A band-filling lower bound for the Kondo lattice model on the zigzag ladder at n = 1

Spin-½ electrons move on an infinite one-dimensional lattice. Each site i also has a localized spin ½, labelled i′. The bonds are of two types:
  α (first neighbours): j–(j+1), with t = 1
  β (second neighbours): j–(j+2), with t = −0.5
Each site has four bonds.

  H = −Σ_bonds t T_ij + Σ_sites J_K S_i·S_i′,

with T_ij = Σ_σ (c†_iσ c_jσ + h.c.), n_i = n_i↑ + n_i↓ and S_i the spin at i. Here J_K = 3. There is n = 1 electron per site, and e is the ground-state energy per site. How well does Pauli's principle for composite fermions bound e?

Bounds are rounded outwards (lower ones down, upper ones up). Gaps and percentages come from the printed numbers.

All sites are equivalent, so a ground state averaged over lattice symmetries and spin rotations has ⟨n_iσ⟩ = 1/2. Let F_i = (S_i′·σ)c_i, with σ the Pauli matrices, and y = S_i·S_i′. Summed over spin, c†F = 2y and F†F = (3/4)n_i − 2y. The mean anticommutators are 1 for c and 3/4 − 2⟨y⟩ for F, with no cross term, and ⟨y⟩ ≥ −3/4 makes the latter at most 9/4. For any μ and λ, H − (μ − 3λ/4)N is a quadratic form in (c, F), and each level ε of the hopping matrix gives it the block [[ε − μ, 0.75 + λ/2], [0.75 + λ/2, λ]]. Since 0 ≤ A†A ≤ {A, A†} for any sum A of these operators, the matching block of occupations lies between 0 and diag(1, 9/4). Its least energy f is the sum of the negative eigenvalues of that diagonal matrix times the form's block. They solve E² − τE + D = 0, with τ the product's trace and D its determinant. With both spins,
  e ≥ μ − 0.75λ + 2 avg f(ε),
where avg is the mean over the levels.

The band is ε = −2 cos k + cos 2k. Let w sum the products of t over the walks of j steps from the origin to each site. By j:
    1: 1 on (−1), (1); −0.5 on (−2), (2). Σw² = 2.5.
    2: 2.5 on (0); −1 on (−3), (−1), (1), (3); 1 on (−2), (2); 0.25 on (−4), (4). Σw² = 12.375.
    3: 4.5 on (−1), (1); −3.375 on (−2), (2); −3 on (0); 1.75 on (−3), (3); −1.5 on (−4), (4); 0.75 on (−5), (5); −0.125 on (−6), (6). Σw² = 84.0625.
    4: 12.375 on (0); −9.5 on (−1), (1); 8.5 on (−2), (2); −7.5 on (−3), (3); 4.25 on (−4), (4); −2.5 on (−5), (5); 1.5 on (−6), (6); −0.5 on (−7), (7); 0.0625 on (−8), (8). Σw² = 82467/128.
The moment M_j = avg ε^j is (−1)^j w at the start, and M_2j = Σw². These and longer walks give M_1 = 0, M_2 = 2.5, M_3 = 3, M_4 = 12.375, M_5 = 27.5, M_6 = 84.0625, M_7 = 223.125 and M_8 = 82467/128.

A site's |t| add up to 3, so x = ε/3 lies in [−1, 1], and any polynomial p(x) ≤ f there gives a bound. It suffices that p ≤ 0, p ≤ τ and p² − τp + D ≥ 0, which exact root isolation confirms. The mean of x^j is M_j/3^j.
  μ = −0.6, λ = 0.3: τ = ε + 1.275, D = 0.675ε − 1.4175, p = −0.81x² + 1.525x − 0.718, and −0.825 + 2(−0.718 − 0.81 × 5/18) gives e ≥ −2.7110.
  μ = −0.6, λ = 0.2: τ = ε + 1.05, D = 0.45ε − 1.355625, p = 0.122x⁴ + 0.053x³ − 0.832x² + 1.412x − 0.757, and −0.75 + 2(−0.757 − 0.832 × 5/18 + 0.053 × 1/9 + 0.122 × 11/72) gives e ≥ −2.6772.
For the last, with each entry rounded from its exact value:
ε | τ | D | roots | f | p
−3 | −1.950 | −2.706 | −2.887, 0.937 | −2.887 | −2.932
−2.25 | −1.200 | −2.368 | −2.252, 1.052 | −2.252 | −2.268
−1.5 | −0.450 | −2.031 | −1.668, 1.218 | −1.668 | −1.670
−0.75 | 0.300 | −1.693 | −1.160, 1.460 | −1.160 | −1.162
0 | 1.050 | −1.356 | −0.752, 1.802 | −0.752 | −0.757
0.75 | 1.800 | −1.018 | −0.452, 2.252 | −0.452 | −0.455
1.5 | 2.550 | −0.681 | −0.244, 2.794 | −0.244 | −0.245
2.25 | 3.300 | −0.343 | −0.101, 3.401 | −0.101 | −0.105
3 | 4.050 | −0.006 | −0.001, 4.051 | −0.001 | −0.002

Upper bounds come from trial states. Uncorrelated sites, filled at random so as to minimize just the on-site terms, have energy −2.25. A Fermi sea among frozen local spins (hardly any net spin) gives e ≤ −1.5274. Matrix-product states of bond dimension 16, 40 and 100 give e ≤ −2.5278, −2.5293 and −2.5294. A gap is the distance from a lower bound to −2.5294, relative to the energy −2.25 + 2.5294 = 0.2794 gained over the uncorrelated sites.

Higher degrees use longer walks:
highest degree allowed | μ | λ | lower bound | gap | seconds
2 | −0.6 | 0.3 | −2.7110 | 65% | 0.1
4 | −0.6 | 0.2 | −2.6772 | 53% | 0.1
6 | −0.6 | 0.2 | −2.6772 | 53% | 0.2
8 | −0.57 | 0.2 | −2.6728 | 51% | 0.3
12 | −0.58 | 0.21 | −2.6721 | 51% | 0.4
16 | −0.58 | 0.21 | −2.6720 | 51% | 0.6
24 | −0.58 | 0.21 | −2.6720 | 51% | 1

Bounding the two parts of H separately gives −1.2794 for the free band (at degree 24) and −2.25 for the on-site term, or −3.5294 together, a gap of 358%. The table's last row closes 86% of that. With λ = 0, which leaves out the identity for F†F, degree 24 gives −2.7137 in place of −2.6720.

Anderson's bound instead spreads one cell of H − μN over equivalent terms of an operator h on the sites 0 1 2 3, numbered from 1, and takes its lowest level over all particle numbers. The best weights, at μ = 0.01, round to
  h = −0.51(T_12 + T_34)/2 − 0.49 T_23 + 0.5(T_13 + T_24)/2 + 0.04(S_1·S_1′ + S_4·S_4′)/2 + 2.96(S_2·S_2′ + S_3·S_3′)/2 + 0.03(n_1 + n_4)/2 − 0.04(n_2 + n_3)/2.
With 0, 1, 2, … electrons the lowest levels are about 0.00, −1.48, −2.559, −2.602, −2.603, −2.577, −2.55, −1.59, −0.02. The proved minimum gives e ≥ −2.6028 + 0.01 = −2.5928.
Below, n varies, and new upper bounds are from mean-field states or uncorrelated sites.
n | separate parts | degree 24 | cluster | upper bound
1/4 | −0.9344 | −0.9034 | −0.9085 | −0.5625
1/2 | −1.8445 | −1.7024 | −1.6842 | −1.1250
3/4 | −2.7076 | −2.2850 | −2.2970 | −1.6875
1 | −3.5294 | −2.6720 | −2.5928 | −2.5294
The cluster beats the degree-24 bound at n = 1/2 and 1.

Result: −2.5928 ≤ e ≤ −2.5294, a gap of 23%. The lower bound comes from the cluster, as worked above.